The saturation field of the spin-1 XXZ bond-alternating chain with single-ion anisotropy

Each cell n ∈ ℤ has spins aₙ and bₙ of length 1 (ħ = 1), and

H = H₀ − h Sᶻ_total, with H₀ = Σₙ [−(aˣₙbˣₙ + aʸₙbʸₙ) − 3 aᶻₙbᶻₙ + 0.75 (bˣₙaˣₙ₊₁ + bʸₙaʸₙ₊₁) + 2.25 bᶻₙaᶻₙ₊₁ + (aᶻₙ)² + (bᶻₙ)²].

Bracket h_sat, the least h at which the polarized state is a ground state.

Bounds and percentage ranges are rounded outwards (lower ends down, upper ends up). Excesses come from the printed numbers.

The polarized state has ⟨H₀⟩ = −3 × 1 + 2.25 × 1 + 2 × 1 = 1.25 per cell. A magnon (one spin lowered by a step) of momentum k costs an eigenvalue of h + T, where the Hermitian matrix T has

T_aa = −0.25, T_bb = −0.25, T_ab = −1 + 0.75 e^(−ik).

With u = cos k, det(h + T) = h² − 0.5h + 1.5u − 1.5. This is h(h − 0.5) at k = 0 and (h − 2)(h + 1.5) at k = π. Over all k, the largest root in h occurs at k = π. Below it a magnon lowers the energy, so h_sat ≥ h₁ = 2, where det(h + T) = 1.5(u + 1).

For each spin let ν = s − Sᶻ and β = S⁺/√(2s). Then, summing the quadratic form over sites, H = const + β†(h + T)β + V, with

V = Σₙ [−3 ν(aₙ)ν(bₙ) + 2.25 ν(bₙ)ν(aₙ₊₁) + (h + 1.75) ν(aₙ)(ν(aₙ) − 1)/2 + (h + 1.75) ν(bₙ)(ν(bₙ) − 1)/2].

At h = 2, with |A|² = A†A, β†(h + T)β = Σₙ [(1/2) |a⁺ₙ − b⁺ₙ|² + (3/8) |b⁺ₙ + a⁺ₙ₊₁|²]. Magnons attract through ν(aₙ)ν(bₙ), so h₁ might not suffice.

N magnons that change H₀ by E prove h_sat ≥ −E/N. A site named twice is lowered twice. On Bloch sums of the magnon pairs a₁a₁, a₁b₁, a₁a₂ and b₁b₂ with momentum π, H₀ changes by [[1.5, −1, 0, 0], [−1, −3.5, 0.75, −0.75], [0, 0.75, −0.5, 0], [0, −0.75, 0, −0.5]], with lowest level at most −4.0028, so h_sat ≥ 2.0014, above h₁. Each row below limits the span from the first magnon to the last, in sites ordered a₁, b₁, a₂, …, which cramps the larger N.

N | greatest span | states | momentum | mean span | h_sat ≥ | above h₁?
2 | 48 | 98 | 0 | 1.4 | 2.18580 | yes
3 | 24 | 648 | π | 6.0 | 2.13540 | yes
4 | 12 | 860 | 0 | 1.0 | 2.29836 | yes
5 | 8 | 756 | π | 5.3 | 2.20487 | yes
6 | 6 | 432 | 0 | 5.0 | 2.23579 | yes

The four magnons favour a₁a₁b₁b₁ (96%), a₁a₁b₁a₂ (1.6%) and b₁a₂b₂b₂ (1.6%), with the rest spread over other configurations.

From above, H is the sum of the translates of

K = −(aˣ₁bˣ₁ + aʸ₁bʸ₁) − 3 aᶻ₁bᶻ₁ + (3/4) (bˣ₁aˣ₂ + bʸ₁aʸ₂) + (9/4) bᶻ₁aᶻ₂ + (1/2) [(aᶻ₁)² + (aᶻ₂)²] + (bᶻ₁)² − h[(1/2) (aᶻ₁ + aᶻ₂) + bᶻ₁],

whose polarized state lies below all its states with 1, 2, 3 and 4 magnons beyond h ≈ 5.7132, 4.596, 1.777 and 1.567 respectively (no larger number needs more than the highest of these), so h_sat ≤ 5.714. Longer runs of sites, and added terms that cancel between translates, give these upper bounds:

best cluster tried of each length | equal shares | best terms added | excess over 2.29836 | time
a₁b₁a₂ | 5.714 | 2.331 | 1.4% | 0.05 s
a₁…b₂ | 4.163 | 2.3047 | 0.28% | 0.08 s
a₁…a₃ | 4.586 | 2.2994 | 0.045% | 0.3 s
a₁…b₃ | 3.464 | 2.29902 | 0.029% | 2 s

So 2.29836 ≤ h_sat ≤ 2.29902, which exceeds h₁ by 14.9 to 15.0%. The lower bound comes from the row with N = 4 and greatest span 12, and the upper from the row a₁…b₃, by separate certificates that are not printed.

With coupling g on (aᶻₙ)² + (bᶻₙ)², and 2, 3 and 4 magnons kept within spans of only 32, 16 and 10 sites, which can understate or hide their binding:

g | h₁ | reached at | from 2 to 4 magnons | best upper bound on a₁…b₃
0.25 | 1.25 | k = π | 2.2877 (N = 4) | 2.2879
0.5 | 1.5 | k = π | 2.2906 (N = 4) | 2.2909
1.5 | 2.5 | k = π | 2.6645 (N = 2) | 2.7072
2 | 3 | k = π | 3.1487 (N = 2) | 3.1917
3 | 4 | k = π | 4.1270 (N = 2) | 4.1701